Glauber dynamics of the Blume–Capel model on the kagome lattice

Every site of the kagome lattice (each site has 4 neighbours) has a spin +, 0 or −. A configuration's weight has a factor 2/3 per bond that is ++ or −− (its inverse if +−) and 2 per nonzero spin. At rate 1 each site is redrawn given the rest. Bound the generator's least nonzero decay rate Δ, for all large periodic systems whose sides are multiples of 6 cells.

All bounds and ranges are rounded outwards (lower limits down, upper ones up). The percentage width comes from the printed bounds.

Dobrushin's bound. A one-site difference between two coupled copies heals at rate 1. It spreads to a neighbour no faster than its influence, the total variation by which it changes that neighbour's law. So Δ ≥ 1 − Σ influence. Throughout, outside neighbours are treated as independent, even if shared or adjacent, which only adds cases. A site's law, as one neighbour (the partner) changes, with one row for each value of its odds, up to symmetry:
other neighbours | odds +:0:− without the partner | odds if the partner is +, 0, − | influence (decimals rounded up)
+0− | 2:1:2 | 4:3:9, 2:1:2, 9:3:4 | 5/16
++− | 4:3:9 | 16:18:81, 4:3:9, 2:1:2 | 7/23
++0 | 16:18:81 | 64:108:729, 16:18:81, 4:3:9 | 0.2467
+++ | 64:108:729 | 256:648:6561, 64:108:729, 16:18:81 | 0.1746
Here 1 − (4·5/16) is −1/4, so it fails.

Pairs. Minus the generator is a sum H of projectors hₓ = 1 − (conditional average over site x), which commute unless adjacent, so H² ≥ H + Σ{h,h′} over bonds. Also {h,h′} ≥ −c(h + h′), with c the two sites' maximal correlation given the rest. The largest distinct values:
their odds without each other | joint weights | c²
2:1:2, 2:1:2 | [[8,6,18], [6,3,6], [18,6,8]] | 25/256
So the largest c equals the largest influence, and this gains nothing on Dobrushin.

Clusters. A semidefinite program shares the products in H² among the bonds and the connected sets of k sites, so that each set's Σb{h,h′} + Σah is ≥ 0 for every boundary. Then Δ ≥ 1 − Σa, summed over the sets that contain a site.
k | shapes | boundary cases | Δ ≥ (each a constant) | Δ ≥ (each a depends on the neighbours) | unknowns in the latter | seconds
2 | 1 | 28 | fails (≈ −0.25) | fails (≈ −0.11) | 21 | 0.05
3 | 2 | 203 | 0.409 | 0.435 | 105 | 4
Without the positive products of non-neighbours, k = 3 gives 0.435.

Upper bound. Δ ≤ ⟨H²⟩/⟨H⟩ for any test function. Take Σεₓuₓ, with u = 1, 0, −1 on +, 0, − and ε having phases in multiples of π/3 whose differences have mean cosine −1/2 (averaging over the pattern's symmetric images gives every such bond that mean). With dₓ = hₓuₓ, the ratio is 1 + 2Σ_bonds Re(ε*ε′)⟨dd′⟩/Σ_sites |ε|²⟨d²⟩. Each average lies between its extremes over all boundary conditions of a surrounding patch:
patch | ⟨d²⟩ | ⟨dd′⟩ | Δ ≤
7 sites (0.02 s) | 0.518 to 0.678 | 0.13 to 0.179 | 0.617
10 sites (0.06 s) | 0.551 to 0.666 | 0.138 to 0.178 | 0.586
12 sites (0.4 s) | 0.579 to 0.653 | 0.142 to 0.175 | 0.566
Per cell, the last is 1 + (−6·0.142)/(3·0.653). So 0.435 ≤ Δ ≤ 0.566, a width of 23% of the upper bound.